Weighted clusters for the transverse-field Ising ferromagnet on a bond-depleted square lattice, J = (−0.8, −0.4, −1), h = 1.5

Spins 1/2 with Pauli matrices X, Y, Z sit on an infinite square lattice with 1/6 of its bonds removed. Its 2D cell has three sites (A, B1, B2), and B1(1,0) is B1 shifted by (1,0) cells. Each cell's five bonds form three symmetry classes:
class 1, J₁ = −0.8: A–B1, A–B2 (making three-site paths)
class 2, J₂ = −0.4: A–B1(1,0), A–B2(−1,0) (making three-site paths)
class 3, J₃ = −1: B1–B2(−1,1) (making dimers)
H = Σ J ZᵢZⱼ − h Σ Xᵢ counts each bond once, with h = 1.5. Bound the ground-state energy per site, e.

Bounds are rounded outwards (lower ones down, upper ones up). Unless stated otherwise, gaps and percentages come from the printed numbers.

Let z₁, z₂, z₃ be the means of ⟨ZZ⟩ over each class and x(A), x(B) those of ⟨X⟩ over each letter's sites. Then e = −(8/15)z₁ − (4/15)z₂ − (1/3)z₃ − 0.5 x(A) − x(B). A site's X term anticommutes with its half of its bonds, of norm 1.2 at an A site and 1.1 at a B site. Their squares add, so e ≥ −(1/3)√(1.5² + 1.2²) − (2/3)√(1.5² + 1.1²) ≥ −1.8804.

Any state bounds e from above. These repeat a unit along the given cell vectors, perhaps with commuting or disjoint gates on top, so that interval arithmetic can evaluate them on the infinite lattice.
optimized unit | repeated by | e ≤
three unentangled spins | (1,0) (0,1) | −1.6300
three spins with 5 commuting gates exp(−iθSᶻSᶻ), one a bond, in local axes | (1,0) (0,1) | −1.6597
one 15-site cluster | (3,−2) (1,1) | −1.6570
one 15-site cluster joined by three 4-site and one 3-site gate | (3,−2) (1,1) | −1.6634

For Anderson's cluster bound, spread one cell's total couplings, −1.6 for z₁, −0.8 for z₂, −1 for z₃, −1.5 for x(A) and −3 for x(B), over the matching terms in a cluster, to make an operator W. Averaged over its symmetry copies, ⟨W⟩ = 3e in the ground state, so e ≥ λ/3 for its lowest eigenvalue λ. The weights can be tuned, and other terms added with weights that cancel over equivalent places, since neither changes that average. These are five of 38 clusters tried with tuned weights, each the best trade-off of bound and simplicity in its size range, except III, picked as a weaker contrast:
I, a class-1 bond with four of its five neighbours: A, B1, A(−1,0), B1(1,0), B2(−1,1), B2
II, B1 with its three neighbours and four further sites: B1, A(−1,0), A, B2(−1,1), B2(−1,0), A(−1,1), B1(1,0), B2
III, a hexagon with two of its eight neighbours: A, B1, B2(−1,1), A(0,1), B2(0,1), B1(1,0), A(1,0), A(−1,1)
IV, A with its four neighbours and six further sites: A, B1, B2, B1(1,0), B2(−1,0), A(1,0), A(−1,0), B1(1,−1), B2(−1,1), B1(0,−1), B2(0,1)
V, A with its four neighbours and eight further sites: A, B1, B2, B1(1,0), B2(−1,0), A(1,0), A(−1,0), B1(1,−1), B2(−1,1), B1(0,−1), B2(0,1), A(1,−1), A(−1,1)

The table has certified lower bounds on e, with the number of free weights in brackets. The gap is from a row's best bound to the best trial state's energy, relative to that energy's magnitude, 1.6634.
cluster | sites | bonds by class | equal weights | tuned weights | added pair terms | added three-site terms | gap | seconds
I | 6 | 2+2+1 | −1.7999 | −1.7104 (6) | −1.7092 (10) | −1.7092 (12) | 2.8% | 0.2
II | 8 | 4+3+1 | −1.7818 | −1.6966 (11) | −1.6917 (30) | −1.6916 (90) | 1.7% | 7
III | 8 | 4+2+2 | −1.7211 | −1.7083 (3) | −1.7038 (8) | −1.7037 (22) | 2.4% | 0.6
IV | 11 | 4+4+4 | −1.7438 | −1.6865 (7) | −1.6823 (25) | not run | 1.1% | 2
V | 13 | 6+4+4 | −1.7360 | −1.6818 (9) | −1.6780 (38) | not run | 0.88% | 32
On V, tuned weights close 75% of the gap from −1.7360 and added pair terms 5.2%.

Number the sites of IV from 1 to 11. Each row's terms share its weight evenly.
for | terms | equal weight | mean in a ground state of that W | tuned weight
z₁ | 1–2, 1–3 | −0.8 | 0.618 | −1.4
z₁ | 4–6, 5–7 | −0.8 | 0.535 | −0.2
z₂ | 1–4, 1–5 | −0.4 | 0.507 | −0.6
z₂ | 2–7, 3–6 | −0.4 | 0.448 | −0.2
z₃ | 2–9, 3–8 | −0.5 | 0.398 | −0.7
z₃ | 4–11, 5–10 | −0.5 | 0.386 | −0.3
x(A) | 1 | −0.5 | 0.617 | −1.3
x(A) | 6, 7 | −1 | 0.800 | −0.2
x(B) | 2, 3 | −0.75 | 0.689 | −1.8
x(B) | 4, 5 | −0.75 | 0.722 | −0.8
x(B) | 8, 9 | −0.75 | 0.909 | −0.3
x(B) | 10, 11 | −0.75 | 0.915 | −0.1
Equal weights let x(B) be 0.689 on site 2 but 0.915 on the equivalent site 10. Tuning gives these two terms the weights −0.90 and −0.050, and both means become 0.807 in a mixture of the tuned W's lowest states. With these rounded weights, interval Cholesky factorization proves W ≥ −5.0608, so e ≥ −1.6870. The table's −1.6865 comes from a separate certificate, with the weights tuned to seven decimals.

That optimum still tells apart operators that the lattice makes equivalent. Added terms equalize the sets (a), (b) and (c) in turn, each the best of up to four tried, using three of the 18 further free weights.
set | added terms | mean just before its turn | weight
(a) | Z₁Z₁₀, Z₁Z₁₁ | 0.308 | −0.11
(a) | Z₆Z₈, Z₇Z₉ | 0.397 | 0.11
(b) | Z₁Z₈, Z₁Z₉ | 0.366 | −0.1
(b) | Z₆Z₁₁, Z₇Z₁₀ | 0.428 | 0.1
(c) | Z₂Z₄, Z₃Z₅ | 0.309 | −0.05
(c) | Z₉Z₁₁, Z₈Z₁₀ | 0.354 | 0.05
The twelve earlier weights are now −1.31, −0.29, −0.56, −0.24, −0.63, −0.37, −1.41, −0.09, −1.68, −0.97, −0.23, −0.12. With this rounding, W ≥ −5.0492, so e ≥ −1.6831, a gain of 0.0039. With unrounded weights, the three steps bring 60%, 29% and 11% of the gain. The table's −1.6823 comes from a separate certificate, with all 25 free weights tuned to seven decimals.

The best lower bound is the table's entry for V with added pair terms, whose certificate isn't printed. So −1.6780 ≤ e ≤ −1.6634, which is 0.0334 to 0.0480 below the unentangled state's −1.6300. Quantum Monte Carlo on 924 sites at temperature 1/10 gives an uncertified −1.6656 ± 0.0004, 85% of the way from the lower bound to the upper.
uncertified mean | optimum of cluster V | best trial state | difference × coefficient in e
z₁ | 0.4338 | 0.4755 | −0.0222
z₂ | 0.3686 | 0.4067 | −0.0102
z₃ | 0.4595 | 0.4942 | −0.0116
x(A) | 0.7898 | 0.7469 | 0.0215
x(B) | 0.8002 | 0.7632 | 0.0370
The last column adds up to 0.0145, which differs from cluster V's gap of 0.0146 owing to rounding.

Retuning cluster IV, without added terms, at other values of h gives these bounds, beside some of its uncertified means:
h | e ≥ | x(A) | x(B)
0 | −1.1334 | 0.00 | 0.00
0.5 | −1.1891 | 0.21 | 0.23
1 | −1.3628 | 0.46 | 0.49
2 | −2.1239 | 0.92 | 0.92
2.5 | −2.5946 | 0.96 | 0.96
3.5 | −3.5652 | 0.98 | 0.98
Used as a trial state at another h, the original ground state has energy e + (−(1/3)x(A) − (2/3)x(B))(h − 1.5), which can't be below that row's bound. Since e ≤ −1.6634, h = 2 gives (1/3)x(A) + (2/3)x(B) ≤ (−2.1239 + 1.6634)/(−0.5) ≤ 0.921 and h = 1 gives (1/3)x(A) + (2/3)x(B) ≥ (−1.3628 + 1.6634)/0.5 ≥ 0.601.